Three electrons in a harmonic trap with a dimple, in one dimension

Three electrons (ħ = m = 1) move in the continuum on the whole line, in the potential v(x) = 0.125x² − 2 exp(−(x − 1)²/0.25). They have the softened Coulomb repulsion w(r) = 0.5/√(r² + 0.0625). E is the lowest doublet, and E′ the lowest quartet.

Bounds, including those on v, orbital energies and Onsager's cost, are rounded outwards (lower ones down, upper ones up). Gaps come from the printed numbers.

Cutting the line at ±7 with Neumann conditions can only lower E, and v ≥ 6.124 outside. With one, two or three electrons out there, their repulsion dropped and the rest bounded as below, the energy is at least −0.230 + 6.124 = 5.894, −0.552 + 2 × 6.124 = 11.696 or 3 × 6.124 = 18.372. So a lower bound for |x| < 7 holds on the whole line, up to 5.894.

Inside the cuts, orbitals 1 to 4 have energies of at least −0.552, 0.529, 1.149, 1.593. Dropping w gives E ≥ −2 × 0.552 + 0.529 = −0.575.

Onsager: w is positive definite, so the three electrons with countercharges 0.5, 0.8 and 0.7 at −1.5, 0.5 and 1.5 have energy ≥ 0, self-terms included. In place of their repulsion, v gains 0.5w(|x + 1.5|) + 0.8w(|x − 0.5|) + 0.7w(|x − 1.5|), at a cost of ½(3 + 0.5² + 0.8² + 0.7²)w(0) + 0.56w(1) + 0.4w(2) + 0.35w(3) ≤ 4.809. The new levels inside the cuts give E ≥ 2 × 0.952 + 1.471 − 4.809 = −1.434, worse than dropping w.

A preliminary trial state gives E ≤ 0.96. Bazley's inequality w ≥ P[P(w + c)⁻¹P]⁻¹P − c holds for any projection P and shift c > 0. If P keeps the orbital products with energy under the cutoff 0.96 + 3c, all others stay at or above 0.96, and a finite matrix gives the bound. Projected singly, the pairs in the orbitals (1,1,2), even or odd under exchange, would trade means for harmonic means:
pair | number | ⟨w⟩ | 1/⟨1/(w + 0.15)⟩ − 0.15
(1,1) even | 1 | 0.971 | 0.721
(1,2) odd | 1.5 | 0.411 − 0.105 ≈ 0.306 | 0.263
(1,2) even | 0.5 | 0.411 + 0.105 ≈ 0.516 | 0.336
First order is about −0.575 + 0.971 + 1.5 × 0.306 + 0.5 × 0.516 ≈ 1.113. The cutoff 1.41 keeps seven doublets and gives 0.751. The best trial state's main configurations in the first eight orbitals have these uncertified weights.
orbitals | energy | in that matrix's lowest state | in the best trial state
(1,1,2) | −2 × 0.552 + 0.529 = −0.575 | 0.9165 | 0.8658
(1,1,3) | −2 × 0.552 + 1.149 = 0.045 | 0.0658 | 0.0826
(1,1,4) | −2 × 0.552 + 1.593 = 0.489 | 0.0127 | 0.0214
(1,2,4) | −0.552 + 0.529 + 1.593 = 1.570 | left out | 0.0104
(1,2,3) | −0.552 + 0.529 + 1.149 = 1.126 | 0.0043 | 0.0084
(2,3,3) | 0.529 + 2 × 1.149 = 2.827 | left out | 0.0016
(2,2,3) | 2 × 0.529 + 1.149 = 2.207 | left out | 0.0015
all others | – | 0.0007 | 0.0083

Rayleigh–Ritz with walls at ±7 gives upper bounds, and gaps are relative to w's effect, 1.52.
c | cutoff | Neumann states | lower | upper | gap | time
0.15 | 1.41 | 7 | 0.75 | 1.01 | 17% | 30 ms
0.5 | 2.46 | 17 | 0.84 | 0.98 | 9.2% | 40 ms
1 | 3.96 | 48 | 0.890 | 0.959 | 4.5% | 40 ms
2 | 6.96 | 200 | 0.921 | 0.949 | 1.8% | 60 ms
3 | 9.96 | 515 | 0.931 | 0.946 | 0.99% | 0.23 s
5 | 15.96 | 1594 | 0.9386 | 0.9440 | 0.36% | 1.9 s
At the fixed cutoff 9.96, c = 0.15 gives 0.893, c = 1.5 gives 0.923, c = 3 gives 0.931 and c = 3.3 gives only the omitted states' 9.96 − 3 × 3.3 = 0.06. Altogether 0.9386 ≤ E ≤ 0.9440.

The same method encloses the other state.
state | bound without w (inside the cuts) | main orbitals and weight | lower | upper | minus E
lowest quartet | 1.126 | (1,2,3), 96% | 1.96098 | 1.96132 | [1.01698, 1.02272]

Other repulsions give:
w | E | E′ − E
0.05/√(r² + 0.0625) | [−0.40736, −0.40703] | [1.62143, 1.62182]
0.125/√(r² + 0.0625) | [−0.1651, −0.1633] | [1.50707, 1.50913]
0.25/√(r² + 0.0625) | [0.2204, 0.2259] | [1.32871, 1.33502]
0.75/√(r² + 0.0625) | [1.574, 1.594] | [0.7499, 0.7732]